Delsarte–Yudin bounds for 13 particles on a circle with the flat-topped repulsion exp(−(r/1.2)³)

N = 13 classical particles lie on the unit circle in ℝ², and r is the chord between two. The energy E sums exp(−(r/1.2)³) over all 78 pairs, and E₀ is its minimum. Particles may coincide.

Bounds are rounded outwards (lower ones down, upper ones up). Gaps and the slack on the trial come from the printed bounds.

Write exp(−(r/1.2)³) as f(t), with t = x·y = 1 − r²/2. For a pair at the angle θ put P_k(t) = cos kθ. By the addition theorem, each structure factor S_k = 1 + (2/13) Σ_pairs P_k(t) is a sum of squares. For h = Σ c_k P_k,
E = 84.5 c₀ − 6.5 h(1) + Σ_pairs (f − h) + 6.5 Σ_(k≥1) c_k S_k,
so E₀ ≥ 84.5 c₀ − 6.5 h(1) if h ≤ f and c₁, c₂, … ≥ 0. Numerically f = 0.375 + 0.512 P₁ + 0.158 P₂ − 0.00496 P₃ − 0.0244 P₄ − 0.0108 P₅ − 0.00297 P₆ + … The negative P₃ term rules out h = f.

Linear programs find h, and interval arithmetic proves h ≤ f. The dual optimum (uncertified) gives a particle w partners at each contact point t, and its first negative S_k shows the least degree worth trying next.
degree | t (w) with w ≥ 0.01 | f(t) | lower bound | next S_k ≤ −0.002 (k ≤ 30) | seconds
1 | −0.083 (12) | 0.158 | 12.3 | S₂ = −11 | 0.05
2 | −1 (3.4), 0.051 (6.5), 1 (2.1) | 0.01, 0.22, 1 | 23.033 | S₃ = −1.3 | 0.03
3 | −1 (3.3), 0 (6.5), 1 (2.3) | 0.01, 0.195, 1 | 23.052 | – | 0.08

The best of 300 descents puts the particles on 4 sites, to within r = 0.02: 1 site holding 4 and 3 sites holding 3. Pairs of sites lie at t = −1 (×1), −0.990 (×1), −0.071 (×2), 0.071 (×2). Its S_k start 0.025, 0.087, 0.40, 13, 0.092, 0.18. Its verified energy gives 23.052 ≤ E₀ ≤ 23.277. Random positions average 29.231, so the correlation energy (the amount that the upper bound saves) is 5.954. Relative to the correlation energy, the gap is 184% at degree 1, 4.1% at 2 and 3.8% at 3.

A short certificate is exactly
h = 0.34945 + 0.4951 P₁ + 0.1554 P₂,
with h ≤ f proved on 18 subintervals. It has h(1) = 0.99995 against f(1) = 1, so E₀ ≥ 23.028. Its slack on the trial is 0.249. From unrounded values, the S_k supply 68.2% of that, including S₁ (32.8%) and S₂ (35.4%). The table shares out the rest, assigning the trial's pairs to the nearest local minimum of f − h.
t | P₁, P₂ | f | h | pairs | share of slack
−1 | −1, 1 | 0.00976 | 0.00975 | 21 | 5.9%
0.051 | 0.051, −0.995 | 0.22020 | 0.22011 | 42 | 25.6%
1 | 1, 1 | 1.00000 | 0.99995 | 15 | 0.3%

The same h gives E₀ ≥ 0.174725N² − 0.499975N for every N.
N | lower | trial's sites × occupancy | upper
11 | 15.642 | 3×3 + 1×2 | 15.843
12 | 19.1607 | 4×3 | 19.1812
13 | 23.028 | 1×4 + 3×3 | 23.277
14 | 27.246 | 2×4 + 2×3 | 27.534
15 | 31.813 | 3×4 + 1×3 | 32.037

Must particles come close? If all pairs have r ≥ r₀, h ≤ f is only needed there, and degree 30 gives E ≥ 23.058 for r₀ = 0.02, E ≥ 23.086 for r₀ = 0.05 and E ≥ 23.289 for r₀ = 0.1. The last exceeds the upper bound, so every ground state has a pair with r < 0.1.